Li₃Be¹²⁺ as an irregular planar cluster: a lower bound from the local energy of a combination of Slater functions

An electron moves around these fixed nuclei, with positions (x, y, z) in bohr:
  1: charge 4 at (−0.06, 0.11, 0)
  2: charge 3 at (−0.74, −0.06, 0)
  3: charge 3 at (0.33, −0.36, 0)
  4: charge 3 at (0.55, 0.15, 0)
E is the ground-state energy. In atomic units, without the constant repulsion between the nuclei, H = −∇²/2 + V, where V is the sum over the nuclei of −(charge)/(distance from the nucleus). Write Δ for ∇².
A variational calculation with many Gaussians gives E ≈ −22.92 (computed). The task is to prove a lower bound without a basis set.

Terms that are alike share a coefficient, and are written as sums:
  Σ is over all the nuclei
  Σ_A is over nucleus 1
  Σ_B is over nucleus 2
  Σ_C is over nucleus 3
  Σ_D is over nucleus 4
  Σ_L is over the pair (1, 3), 0.61 apart
  Σ_N is over the pair (1, 2), 0.70 apart
Inside a sum, a is the electron's distance from the first nucleus and b from the second. So |∇a| = 1 and Δa = 2/a, and c = ∇a·∇b is the cosine of the angle between the directions to the two nuclei. Also r² = x² + y² + z².

For a positive function P, which may have cusps but no kink across a surface, the local energy of φ = P is
  W = Hφ/φ = V − ΔP/(2P).
For any state ψ, integration by parts gives ⟨ψ|H − W|ψ⟩ = ∫|∇ψ − ψ∇φ/φ|²/2 ≥ 0, so E ≥ inf W (Barta's inequality). If P is a linear combination of fixed functions, W ≥ a given bound is one linear constraint on the coefficients for each point, so the best bound comes from linear programs, and needs no integrals. Only a few constraints are active. Adding a multiple of f to P changes W at the rate ((V − W)f − Δf/2)/P. The sum of these rates, weighted by the active constraints' Lagrange multipliers, is the rate at which the best bound starts to change, so it gives the coefficient's sign. The exception is an f that outgrows P far away, as a negative coefficient would then make P negative. Limits are for ε → 0⁺. Where W diverges, the constraint is that its leading coefficient is not negative, and the rates are those of that coefficient. The rates use the printed coefficients. Multipliers and optimized values are only computed. The multipliers add up to 1, apart from those where W diverges, and negligible ones are left out. “Proved” means that P > 0 and W ≥ the bound were verified for all configurations by interval arithmetic on boxes, with 1/r as a coordinate far away, and with each pole bounded through its coefficient. Proved bounds are rounded down, and the gaps and their percentages come from the bounds and E as printed.

Far away, W tends to −k²/2 if P falls off as exp(−kr), so the bound can only approach E if k ≤ √(−2E) ≈ 6.77. Start with equal orbitals on all the nuclei, P = Σ(exp(−6.4a)). At a nucleus, W has a pole with coefficient 6.4/P minus the charge. For one nucleus of each kind:
  nucleus 1: P ≈ 1.051, coefficient 2.089
  nucleus 2: P ≈ 1.012, coefficient 3.324
  nucleus 3: P ≈ 1.049, coefficient 3.101
  nucleus 4: P ≈ 1.049, coefficient 3.101
No pole is negative, and E ≥ −34.3 is proved, which leaves a gap of 11 to the computed E. W is lowest at (0.22, −0.02, 0), 0.31 from nucleus 1, which is constraint (1).

Each new term comes from a scan of simple ones, with exponents and constants sized from the variational calculation. Every candidate in turn is added, with all the coefficients roughly optimized, and is set aside if that fails or makes them very large. One of the rest is picked by how close its bound comes to the computed E, with a penalty for a long formula. The other candidates shown are sampled afterwards, favouring those that gain, but leaving out any that beat it or nearly tie. Pairs of the candidates shown are tried too, though some may be skipped. A pair is kept only if it looks clearly better than those tried that include the term picked and have no tiny coefficient. The search also tries dropping a term that it added earlier. These tries are reported only when they are adopted.

Round 1. About 150 candidates are tried for a term βf, including these:
  f = Σ_D(a³ exp(−6.4a)), Δf = Σ_D((12a − 51.2a² + 40.96a³) exp(−6.4a)). It outgrows P far away, so β ≥ 0.
  f = x² exp(−6.4√(0.1 + r²))/(0.1 + r²), Δf = (2/(0.1 + r²) − 44.8x²/((0.1 + r²)√(0.1 + r²)) − 14x²/(0.1 + r²)² + 40.96r²x²/(0.1 + r²)² + 32r²x²/((0.1 + r²)²√(0.1 + r²)) + 8r²x²/(0.1 + r²)³) exp(−6.4√(0.1 + r²)).
  f = Σ_L((a + b) exp(−3.2a − 3.2b)), Δf = Σ_L((2/a − 6.4(a + b)/a + 2/b − 6.4(a + b)/b − 12.8(1 + c) + 20.48(1 + c)(a + b)) exp(−3.2a − 3.2b)). It outgrows P far away, so β ≥ 0.
  f = Σ_L(exp(−6.4a − 3.2b)), Δf = Σ_L((−12.8/a − 6.4/b + 10.24(5 + 4c)) exp(−6.4a − 3.2b)).
  f = Σ_L(exp(−3.2a − 3.2b)), Δf = Σ_L((−6.4/a − 6.4/b + 20.48(1 + c)) exp(−3.2a − 3.2b)).
With all the coefficients optimized again:
  f | rate at (1) | best β | bound
  Σ_D(a³ exp(−6.4a)) | 0.094 | 12 | −33.6
  x² exp(−6.4√(0.1 + r²))/(0.1 + r²) | 4.7 | 0.29 | −32.9
  Σ_L((a + b) exp(−3.2a − 3.2b)) | 2.8 | 6.9 | −27.8
  Σ_L(exp(−6.4a − 3.2b)) | 2.6 | 3.1 | −31.8
  Σ_L(exp(−3.2a − 3.2b)) | 6.3 | 2.3 | −29.9
Keep Σ_L((a + b) exp(−3.2a − 3.2b)), so that P = Σ(exp(−6.4a)) + β Σ_L((a + b) exp(−3.2a − 3.2b)).
With β = 7, E ≥ −27.9 is proved, which leaves a gap of 5.0.
At the optimum, the active constraints are:
  (1) (0.05, 0.02, 0), 0.14 from nucleus 1: multiplier 0.59
  (2) (0.32, 0.09, 0), 0.24 from nucleus 4: multiplier 0.41

Round 2. About 150 candidates are tried for a term γf, including these:
  f = exp(−6.4√(0.1 + r²)), Δf = (40.96r²/(0.1 + r²) + 6.4r²/((0.1 + r²)√(0.1 + r²)) − 19.2/√(0.1 + r²)) exp(−6.4√(0.1 + r²)).
  f = z² exp(−10√(0.1 + r²)), Δf = (2 + 100r²z²/(0.1 + r²) + 10r²z²/((0.1 + r²)√(0.1 + r²)) − 70z²/√(0.1 + r²)) exp(−10√(0.1 + r²)).
  f = Σ_N((a − b)² exp(−3.2a − 3.2b)), Δf = Σ_N((4(a − b)/a − 6.4(a − b)²/a − 4(a − b)/b − 6.4(a − b)²/b + 4(1 − c) + 20.48(1 + c)(a − b)²) exp(−3.2a − 3.2b)).
  f = Σ_B(a² exp(−6.4a)), Δf = Σ_B((6 − 38.4a + 40.96a²) exp(−6.4a)). It outgrows P far away, so γ ≥ 0.
With all the coefficients optimized again:
  f | rates at (1), (2) | weighted sum | best γ | bound
  exp(−6.4√(0.1 + r²)) | 1.5, 0.12 | 0.93 | 0.38 | −27.7
  z² exp(−10√(0.1 + r²)) | −0.037, −0.013 | −0.027 | −60 | −27.1
  Σ_N((a − b)² exp(−3.2a − 3.2b)) | 0.18, −0.053 | 0.084 | no gain (meaning under about 1% of what is left to gain)
  Σ_B(a² exp(−6.4a)) | −0.062, −0.016 | −0.043 | no gain
Keep z² exp(−10√(0.1 + r²)), so that P = Σ(exp(−6.4a)) + β Σ_L((a + b) exp(−3.2a − 3.2b)) + γz² exp(−10√(0.1 + r²)).
With γ = −60 and β = 9, E ≥ −27.1 is proved, which leaves a gap of 4.2.
At the optimum, the active constraints are:
  (1) (0.38, 0.05, 0), 0.20 from nucleus 4: multiplier 0.87
  (2) (−0.03, 0.04, 0.27), 0.28 from nucleus 1: multiplier 0.1
  (3) (−0.01, 0.06, 0), 0.071 from nucleus 1: multiplier 0.03

Round 3. About 150 candidates are tried for a term δf, including these:
  f = Σ_L(exp(−1.28a − 5.12b)), Δf = Σ_L((−2.56/a − 10.24/b + 1.6384(17 + 8c)) exp(−1.28a − 5.12b)).
  f = Σ_D(a exp(−6.4a)), Δf = Σ_D((2/a − 25.6 + 40.96a) exp(−6.4a)).
  f = Σ_A(a² exp(−6.4a)), Δf = Σ_A((6 − 38.4a + 40.96a²) exp(−6.4a)). It outgrows P far away, so δ ≥ 0.
  f = Σ_C(exp(−6.4a)), Δf = Σ_C((40.96 − 12.8/a) exp(−6.4a)).
  f = Σ_B(exp(−10a)), Δf = Σ_B((100 − 20/a) exp(−10a)).
With all the coefficients optimized again:
  f | rates at (1), (2), (3) | weighted sum | best δ | bound
  Σ_L(exp(−1.28a − 5.12b)) | −0.42, −0.15, −0.94 | −0.41 | −1.1 | −26.7
  Σ_D(a exp(−6.4a)) | 0.71, −0.064, −0.46 | 0.60 | 0.24 | −26.9
  Σ_A(a² exp(−6.4a)) | 0.00579, 0.193, −0.845 | −0.0010 | no gain
  Σ_C(exp(−6.4a)) | −0.94, −0.36, −1.1 | −0.89 | −0.61 | −26.8
  Σ_B(exp(−10a)) | −0.00069, −0.029, −0.033 | −0.0045 | no gain
Keep Σ_L(exp(−1.28a − 5.12b)), so that P = Σ(exp(−6.4a)) + β Σ_L((a + b) exp(−3.2a − 3.2b)) + γz² exp(−10√(0.1 + r²)) + δ Σ_L(exp(−1.28a − 5.12b)).
With δ = −1, γ = −60 and β = 9.5, E ≥ −26.8 is proved, which leaves a gap of 3.9.

So far, P = Σ(exp(−6.4a)) + 9.5 Σ_L((a + b) exp(−3.2a − 3.2b)) − 60z² exp(−10√(0.1 + r²)) − Σ_L(exp(−1.28a − 5.12b))
gives E ≥ −26.8. The gap is 17% of the binding energy, −E.

The search went further, and tried other values of k. Those steps are left out, as each gained little or was not proved, but they did lead to a better bound. The best one proved is E ≥ −26.4, which leaves a gap of 3.5, and comes from
  P = Σ(exp(−6.3a)) + 9 Σ_L((a + b) exp(−3.15a − 3.15b)) − 65z² exp(−10√(0.1 + r²)) − 0.8 Σ_L(exp(−1.26a − 5.04b)) − 50y² exp(−10√(0.1 + r²)).